Branching on symmetry in a 2-RDM bound: 8 electrons in 6 orbitals of the anion C=C(C)[NH-]

The anion C₃H₆N⁻ (SMILES C=C(C)[NH-], with its heavy atoms numbered from the left). Bond lengths in Å: C1–C2 1.37; C2–N 1.33; N–H10 1.03. We keep 8 electrons in 6 delocalized RHF/6-31G orbitals, named by their main parts, and freeze the other 24. Filled in the mean field: 1 = σ(N–H10) + sp(N), 2 = π(C2–N) + π(C1–C2), 3 = σ(N–H10) − sp(N), 4 = π(C2–N) − π(C1–C2). Empty: 5 = π*(C1–C2–N), 6 = σ*(N–H10).

H = Σ h_pq E_pq + ½ Σ (pq|rs)(E_pq E_rs − δ_qr E_ps), where E_pq = a_p†a_q + b_p†b_q, and a and b annihilate up and down electrons. Our bounds are for this finite model, defined by these rounded integrals, with h_pq = h_qp, (pq|rs) = (qp|rs) = (rs|pq) and all others zero. Repulsion integrals under 12 were replaced by their mean field. All energies are in millihartree.
h11 = −3682, h22 = −2702, h33 = −3246, h44 = −2344, h55 = −2189, h66 = −2641, h13 = 23, h16 = −505, h24 = −561, h25 = −163, h36 = −201, h45 = −492
(11|11) = 714, (11|22) = 373, (11|33) = 546, (11|44) = 344, (11|55) = 338, (11|66) = 651, (22|22) = 411, (22|33) = 383, (22|44) = 360, (22|55) = 426, (22|66) = 359, (33|33) = 632, (33|44) = 344, (33|55) = 350, (33|66) = 518, (44|44) = 385, (44|55) = 369, (44|66) = 329, (55|55) = 486, (55|66) = 329, (66|66) = 665
(12|12) = 26, (13|13) = 86, (14|14) = 30, (15|15) = 20, (16|16) = 141, (23|23) = 18, (24|24) = 116, (25|25) = 97, (34|34) = 20, (35|35) = 12, (36|36) = 72, (45|45) = 90
(11|13) = 27, (11|16) = 90, (11|24) = 142, (11|25) = 67, (11|36) = −17, (11|45) = 119, (22|16) = 60, (22|24) = 37, (22|25) = −25, (22|36) = 36, (22|45) = 42, (33|13) = −64, (33|16) = 85, (33|24) = 143, (33|25) = 54, (33|36) = 67, (33|45) = 118, (44|16) = 53, (44|25) = 38, (44|36) = 25, (55|16) = 54, (55|25) = −64, (55|36) = 34, (55|45) = 19, (66|13) = 56, (66|16) = 42, (66|24) = 125, (66|25) = 56, (66|36) = −18, (66|45) = 104
(12|14) = 28, (12|15) = 22, (12|34) = −12, (12|46) = 12, (13|16) = −44, (13|24) = −20, (13|25) = −12, (13|36) = −32, (13|45) = −17, (14|15) = 24, (14|23) = −12, (14|26) = 12, (14|34) = −14, (14|46) = 13, (14|56) = 12, (16|24) = 47, (16|25) = 26, (16|36) = 60, (16|45) = 41, (23|34) = 18, (23|35) = 13, (24|25) = 28, (24|36) = 22, (24|45) = 94, (34|35) = 14, (36|45) = 18

We want a narrow window on the energy E of the lowest singlet. Does symmetry help more than further positivity conditions? The variational 2-RDM (two-electron reduced density matrix) lower bound, or bootstrap, is a semidefinite program. Its unknowns are the one- and two-body moments (expectation values), and it minimizes ⟨H⟩ under conditions that the true state meets. The moments that it finds, the minimizer, need not be those of any state. They can be taken real, and averaged over spin rotations and the changes of orbitals' signs that leave H unchanged. We start with the sum rules ⟨N⟩ = 8, ⟨E_pq N⟩ = 8⟨E_pq⟩ and ⟨S²⟩ = 0, and with ⟨O†O⟩ ≥ 0 for every O that removes two electrons (the P condition), adds two (Q) or moves one (G). Our plan from the start is to branch on a symmetry. In the first step we compare that with some cheap conditions, and then we set a target for the gap. At each later step we try further conditions, going on to larger ones, up to a limit, if none gains much. We shortlist them by their results, and from that list keep the cheapest that meets the target, or else the cheapest that gains at least two thirds as much as the best.

For orbital 1, say, α1 = a1†a1, β1 = b1†b1, α1′ = 1 − α1, n1 = E11, m1 = 2 − n1, S1 is its spin, and z1, s1 and d1 project on zero, single and double occupation. A configuration lists the number of electrons in each orbital. The upper bound comes from a trial state, here the lowest singlet eigenvector, at −13040.659. Its main configurations, with their weights rounded down, are 222200 96.5%, 222020 1.0%, 202220 0.77%, 022202 0.44%, 121202 0.29%, 220202 0.23%. Numbers are computed in floating point unless they are called proved. Proved bounds are rounded outwards. Unproved energies and gains can be off by 1 in their last digit, as we round them so that they add up. Working uses the printed numbers, an expectation value given without working uses the unrounded moments, and a 0 may be a small number rounded.

Step 1. P, Q and G give −13042.137, which leaves a gap of 1.478. We show a few of the moments, rounded, in units of 10⁻⁴. We mostly pick ones that differ a lot from the trial state's, or that a test below depends on.
moment | meaning | trial state | minimizer
z2 | orbital 2 empty | 79 | 83
z4 | orbital 4 empty | 110 | 118
m1n5 | holes in orbital 1 times electrons in π*(C1–C2–N) | 40 | 89
m2n6 | holes in orbital 2 times electrons in σ*(N–H10) | 13 | 61
n5n6 | electrons in π*(C1–C2–N) times electrons in σ*(N–H10) | 48 | 147
E51² | a pair from orbital 1 to π*(C1–C2–N) | −139 | −461
E61² | a pair from orbital 1 to σ*(N–H10) | −1347 | −1393
Against the trial state, the minimizer changes the terms of H that move no electrons by +2.86. Among the others, it saves most on moving a pair from orbital 1 to σ*(N–H10) (−0.66), then a pair from orbital 1 to π*(C1–C2–N) (−0.64), then two electrons from orbitals 1 and 4 to π*(C1–C2–N) and σ*(N–H10) (−0.60).
With K = n5 + n6 electrons excited, ⟨K(K − 1)⟩/⟨K⟩ would be 1 for double excitations alone. It is 1.01 in the trial state and 1.26 in the minimizer, whose excitations come in larger bunches.

To find the numbered tests, we scan thousands of simple inequalities at the minimizer, and pick a few that it breaks, favouring short ones with a large estimated gain. For contrast, we sometimes add one that it meets.

(1) An odd number of electrons in π*(C1–C2–N) leaves a net spin. With Y = n5 − 1 and T = 2 S2 + 2 S4 + S5, Y + 2Tz is odd, so its square is at least 1, and averaging over rotations gives 3Y² + 4T² ≥ 3.
⟨Y²⟩ = ⟨1 − n5 + 2 d5⟩ = 10000 − 462 + 2(199) = 9936
⟨T²⟩ = ⟨3 s2 + 3 s4 + ¾ s5 + 8 S2·S4 + 4 S2·S5 + 4 S4·S5⟩ = 3(28) + 3(32) + ¾(64) + 8(−4) + 4(−19) + 4(−22) = 32
⟨3Y² + 4T² − 3⟩ = 3(9936) + 4(32) − 30000 = −64, which is impossible. The trial state gives 2.6.

Erdahl's T1 condition is ⟨O†O + OO†⟩ ≥ 0 for any sum O of products of three annihilators. The three-body terms cancel. T2 is like T1, but for products of a creator followed by two annihilators. Braces limit O to some orbitals. Three sets in braces give the orbitals for each of O's three factors. Doublet or quartet limits O to that spin.
A condition's cost is its number of Lagrange multipliers: one for an equation or inequality, and r(r + 1)/2 for each spin block with r rows, which makes 2034 for P, Q and G. Its least eigenvalue is that of its matrix at the current minimizer, in the moments' units, with a row for each distinct product of operators. Its gain is the rise in the bound when we add it and solve again.
To search for good orbitals for a type of condition, we estimate the gains of many choices, solve with up to three of the most promising, and list the best. Other candidates may just take the orbitals of a numbered test. In all we solve with 8 conditions, and list 5.
condition | cost | least eigenvalue | gain
(1) alone | 1 | – | 0.021
T2 on {2,4,5}†{2}{5} | 27 | −1.7 | 0.014
quartet T1 on {1,2,3,4,5} | 55 | 1.8 | 0.000
(1) for every choice of orbitals | 60 | – | 0.029
T1 on {6}{1,3,6}{2,4,5} | 141 | −9.8 | 0.054

Now consider symmetry. Every term of H changes the number of electrons in {1,3,6} by an even amount, so an eigenstate can be taken to have a definite parity there, which is that of the number of singly occupied orbitals.
{1,3,6} is even in the trial state, which requires four inequalities. The minimizer does worst on −s1 + s3 + s6 ≥ 0, with ⟨−s1 + s3 + s6⟩ = −57 + 36 + 46 = 25, which passes this test.

We can ask that a few orbitals have a positive reduced density matrix, with only the electron numbers and spins that the other orbitals can complete. Its higher moments are new unknowns, shared with any other condition on those orbitals.
We can add the density matrix of such a set with both parities, or branch: solve once with only its even states and once with only its odd ones, and take the lower of the two bounds.
orbitals | both parities | even | odd | gain
{1,3,6} | −13041.975 | −13041.906 | −12637.144 | 0.231
As planned, we branch on {1,3,6}, which gains more than the best of the conditions above, though we put a low cap on their cost. The density matrix with both parities already gives 0.162 of that gain. Adding all of T1 instead would gain 0.691 at a cost of 2695. The odd branch is already above the trial state, so only the even one needs more work, and its gap is 1.247. We set a target of 0.2. From now on, a density matrix keeps only the states that can occur in that branch.

Step 2. The unit is now 10⁻⁵.
moment | meaning | trial state | minimizer
z4 | orbital 4 empty | 1102 | 1173
m1n6 | holes in orbital 1 times electrons in σ*(N–H10) | 2752 | 3022
m2n6 | holes in orbital 2 times electrons in σ*(N–H10) | 128 | 689
n5n6 | electrons in π*(C1–C2–N) times electrons in σ*(N–H10) | 482 | 1544
E61² | a pair from orbital 1 to σ*(N–H10) | −13470 | −13910
⟨K(K − 1)⟩/⟨K⟩ is 1.29, against 1.01 in the trial state.

(2) An odd number of electrons in orbitals 1, 3, 5 and 6 leaves a net spin. With Y = m1 + m3 + n5 − n6 − 1 and T = S1 + S3 + S5 + S6, Y + 2Tz is odd, so 3Y² + 4T² ≥ 3.
⟨Y²⟩ = ⟨1 − m1 − m3 − n5 + 3 n6 + 2 z1 + 2 z3 + 2 d5 + 2 d6 + 2 m1m3 + 2 m1n5 − 2 m1n6 + 2 m3n5 − 2 m3n6 − 2 n5n6⟩ = 100000 − 1663 − 939 − 4540 + 3(2623) + 2(529) + 2(278) + 2(1952) + 2(1118) + 2(302) + 2(860) − 2(3022) + 2(551) − 2(1797) − 2(1544) = 99181
⟨T²⟩ = ⟨¾ s1 + ¾ s3 + ¾ s5 + ¾ s6 + 2 S1·S3 + 2 S1·S5 + 2 S1·S6 + 2 S3·S5 + 2 S3·S6 + 2 S5·S6⟩ = ¾(606) + ¾(383) + ¾(637) + ¾(386) + 2(−226) + 2(−43) + 2(−228) + 2(−42) + 2(−51) + 2(15) = 359
⟨3Y² + 4T² − 3⟩ = 3(99181) + 4(359) − 300000 = −1021, which is impossible. The trial state gives 255. Mixing in 1021/1276 ≈ 80% of the trial state would repair it, so alone it can close at most that much of the gap.

(3) This tests the spins and occupations of orbitals 2, 4 and 5 with the T2 operators u = b2†a2a5, v = b4†a4a5 and w = b1†a2a6, writing (u,v) for ⟨u†v + vu†⟩.
(u,u) = ⟨α2β2′α5 + α2′β2α5′⟩ = ⟨½ m2 − z2 + ⅔ S2·S5⟩ = ½(1907) − 819 + ⅔(−190) ≈ 7.8
(v,v) = ⟨α4β4′α5 + α4′β4α5′⟩ = ⟨½ m4 − z4 + ⅔ S4·S5⟩ = ½(2654) − 1173 + ⅔(−218) ≈ 8.7
(w,w) = ⟨β1′α2α6 + β1α2′α6′⟩ = ⟨½ m2 − ¼ m1m2 + ¼ m1n6 − ¼ m2n6 + ⅓ S1·S2 + ⅓ S1·S6 + ⅓ S2·S6⟩ = ½(1907) − ¼(393) + ¼(3022) − ¼(689) + ⅓(70) + ⅓(−228) + ⅓(−72) ≈ 1362
(u,v) = ⟨−a2†b4†b2a4⟩ = ⟨⅔ S2·S4⟩ = ⅔(−37) ≈ −24.7
(u,w) = ⟨−a6†b2†b1a5⟩ = ⟨−⅓ E21E65 − ⅙ E61E25⟩ = −⅓(−196) − ⅙(850) ≈ −76
(v,w) = 0
For O = 16u + 15v + w, (O,O) = 256(7.8) + 225(8.7) + 1362 + 480(−24.7) + 32(−76) + 30(0) ≈ −8972, which is impossible. The trial state gives 1370.

(4) X = n6 − m1 − m3, the electrons in orbitals 1, 3 and 6 less 4, takes integer values, so X² ≥ X.
⟨X⟩ = ⟨n6 − m1 − m3⟩ = 2623 − 1663 − 939 = 21
⟨X²⟩ = ⟨m1 + m3 + n6 + 2 z1 + 2 z3 + 2 d6 + 2 m1m3 − 2 m1n6 − 2 m3n6⟩ = 1663 + 939 + 2623 + 2(529) + 2(278) + 2(1118) + 2(302) − 2(3022) − 2(1797) = 41
⟨½X(X − 1)⟩ = ½(41) − ½(21) = 10, so it holds. The trial state gives 31.

A density matrix has a row for each allowed state. Higher moments are chosen to make the least eigenvalue as large as possible, even where kept conditions share them.
We solve with 22 conditions, and list 11.
condition | cost | least eigenvalue | gain
(3) alone | 1 | – | 0.068
(2) alone | 1 | – | 0.077
(3) with any coefficients | 6 | −18 | 0.082
density matrix of {2,5} | 15 | −2.9 | 0.016
(4) for every choice of orbitals | 20 | – | 0.000
T2 on {2,5} | 39 | −12 | 0.016
T2 on {4,5}†{4}{1,3,6} | 99 | −169 | 0.113
T1 on {6}{1,3,6}{2,4,5} | 141 | −130 | 0.082
density matrix of {2,4,5,6} | 159 | −24 | 0.497
T2 on {1,3,6}†{6}{2,4,5} | 216 | −208 | 0.216
T1 on {1,2,4,5} | 220 | −80 | 0.144
We keep the density matrix of {2,4,5,6}, and the gap falls to 0.750.

Step 3. The unit is now 10⁻⁴.
moment | meaning | trial state | minimizer
z4 | orbital 4 empty | 110 | 114
m4n6 | holes in orbital 4 times electrons in σ*(N–H10) | 36 | 74
n5n6 | electrons in π*(C1–C2–N) times electrons in σ*(N–H10) | 48 | 99
E41E65 | electrons from orbital 1 to orbital 4 and from π*(C1–C2–N) to σ*(N–H10) | −99 | −141
E51E64 | electrons from orbital 1 to π*(C1–C2–N) and from orbital 4 to σ*(N–H10) | 408 | 283

(5) This tests the amplitude for moving two electrons from orbital 1 and π*(C1–C2–N) to orbital 4 and σ*(N–H10) with the T2 operators u = b1†a1a6, v = b3†a3a6, w = b4†a4a6 and x = b4†a1a5.
(u,u) = ⟨α1β1′α6 + α1′β1α6′⟩ = ⟨½ m1 − z1 + ⅔ S1·S6⟩ = 15
(v,v) = ⟨α3β3′α6 + α3′β3α6′⟩ = ⟨½ m3 − z3 + ⅔ S3·S6⟩ = 15
(w,w) = ⟨α4β4′α6 + α4′β4α6′⟩ = ⟨½ m4 − z4 + ⅔ S4·S6⟩ = 16
(x,x) = ⟨α1β4′α5 + α1′β4α5′⟩ = ⟨½ m1 − ¼ m1m4 − ¼ m1n5 + ¼ m4n5 + ⅓ S1·S4 + ⅓ S1·S5 + ⅓ S4·S5⟩ = 168
(u,v) = ⟨−a1†b3†b1a3⟩ = ⟨⅔ S1·S3⟩ = −15
(u,w) = ⟨−a1†b4†b1a4⟩ = ⟨⅔ S1·S4⟩ = −1
(u,x) = ⟨−a6†b4†b1a5⟩ = ⟨−⅓ E41E65 − ⅙ E61E45⟩ = 15
(v,w) = ⟨−a3†b4†b3a4⟩ = ⟨⅔ S3·S4⟩ = 1
(v,x) = 0
(w,x) = ⟨a4†a6†a5a1⟩ = ⟨⅙ E41E65 − ⅙ E61E45⟩ = −55
For O = 3u + 3v − 3w − x, (O,O) = 9(15) + 9(15) + 9(16) + 168 + 18(−15) − 18(−1) − 6(15) − 18(1) − 6(0) + 6(−55) = −108, which is impossible. The trial state gives 40.

We solve with 18 conditions, and list 9.
condition | cost | least eigenvalue | gain
(5) with any coefficients | 10 | −4.8 | 0.051
T1 on {1,2,3} | 37 | 9774 | 0.000
density matrix of {1,3,4} | 80 | −0.15 | 0.006
T2 on {4}†{4,5}{1,3,6} | 99 | −5.3 | 0.045
T1 on {3,6}{1,3,6}{2,4,5} | 345 | −10 | 0.050
density matrix of {1,4,5,6} | 364 | −0.96 | 0.236
T1 on {1,3,6}{2,4,5}{2,4,5} | 423 | −13 | 0.127
quartet T2 on {2,4,5,6}†{4,5,6}{1,3,5,6} | 666 | −13 | 0.171
T1 on {1,2,4,5,6} | 875 | −10 | 0.067
We keep the density matrix of {1,4,5,6}, and the gap falls to 0.514.

Step 4.
moment | meaning | trial state | minimizer
n5 | electrons in π*(C1–C2–N) | 435 | 446
n6 | electrons in σ*(N–H10) | 239 | 249
n5n6 | electrons in π*(C1–C2–N) times electrons in σ*(N–H10) | 48 | 62
E61E54 | electrons from orbital 1 to σ*(N–H10) and from orbital 4 to π*(C1–C2–N) | −925 | −969
E63E54 | electrons from orbital 3 to σ*(N–H10) and from orbital 4 to π*(C1–C2–N) | −481 | −547
Against the trial state, the minimizer changes the terms of H that move no electrons by +1.29. Among the others, it saves most on moving two electrons from orbitals 1 and 4 to π*(C1–C2–N) and σ*(N–H10) (−0.37), then two electrons from orbitals 3 and 4 to π*(C1–C2–N) and σ*(N–H10) (−0.24), then two electrons from orbitals 1 and 2 to π*(C1–C2–N) and σ*(N–H10) (−0.22).

We solve with 16 conditions, and list 7.
condition | cost | least eigenvalue | gain
T2 on {1,2} | 39 | 13 | 0.000
density matrix of {1,2,3,6} | 159 | −0.28 | 0.066
density matrices of {1,2,3}, {1,2,4}, {1,2,5} and {1,2,6} | 320 | −0.02 | 0.004
T2 on {1,2,3} | 423 | 1.1 | 0.000
quartet T2 on {2,4,5,6}†{4,5,6}{1,3,5,6} | 666 | −3.0 | 0.050
T2 on {2,4,5}†{2,5}{1,3,6} | 837 | −3.6 | 0.160
T1 on {1,2,3,4,5} | 875 | −0.44 | 0.005
We keep T2 on {2,4,5}†{2,5}{1,3,6}, and the gap falls to 0.354.

Step 5.
moment | meaning | trial state | minimizer
m1 | holes in orbital 1 | 154 | 158
n5 | electrons in π*(C1–C2–N) | 435 | 441
n6 | electrons in σ*(N–H10) | 239 | 247
E61² | a pair from orbital 1 to σ*(N–H10) | −1347 | −1357
E61E54 | electrons from orbital 1 to σ*(N–H10) and from orbital 4 to π*(C1–C2–N) | −925 | −965

T2′ extends T2 by letting each of its two squares add its own single annihilators, on any of the same orbitals, to O. A triangle inequality says that the probabilities of an occupation pattern on three spin orbitals and of its opposite have a nonnegative sum.
We solve with 11 conditions, and list 8.
condition | cost | least eigenvalue | gain
density matrix of {1,3,4,6} | 159 | −0.28 | 0.052
density matrix of {1,2,3,6} | 159 | −0.25 | 0.041
density matrices of {1,2,3}, {1,2,4}, {1,2,5} and {1,2,6} | 320 | 0 | 0.000
all triangle inequalities | 440 | 0.20 | 0.000
T1 on {2,4}{1,2,3,5}{1,3,4,5} | 573 | −0.50 | 0.011
T1 on {1,2,3,4,5} | 875 | −0.50 | 0.011
all of T1 | 2695 | −2.4 | 0.025
T2′ on {1,2,3,4}†{5,6}{1,2,3,4,5,6} | 4944 | −5.2 | 0.183
The last addition has raised the gain of T1 on {1,2,3,4,5} from 0.005 to 0.011. We keep T2′ on {1,2,3,4}†{5,6}{1,2,3,4,5,6}, and the gap falls to 0.171.

That meets the target. Without branching, the same additions and the density matrix of {1,3,6} with both parities would leave 0.231. For comparison, the even branch would leave 0.737 with all of T1 at a cost of 2695, or 0.039 with all of T2′ at a cost of 30201.

For the conditions that we kept, the Lagrange multipliers write H as a constant plus terms with nonnegative expectation values (a sum-of-squares certificate, too long to print). Rounding them and the trial state, checking in exact arithmetic and rounding the result outwards proves that the odd branch is at least −12637.145, and that −13040.831 ≤ E ≤ −13040.658.
Evaluating the certificate in the trial state shows where the remaining gap is, rounded so as to add up: 0.015 in Q, 0.079 in G, 0.001 in the density matrix of {1,3,6}, 0.004 in the density matrix of {2,4,5,6}, 0.010 in the density matrix of {1,4,5,6}, 0.011 in T2 on {2,4,5}†{2,5}{1,3,6} and 0.051 in T2′ on {1,2,3,4}†{5,6}{1,2,3,4,5,6}. The other condition has under 0.001.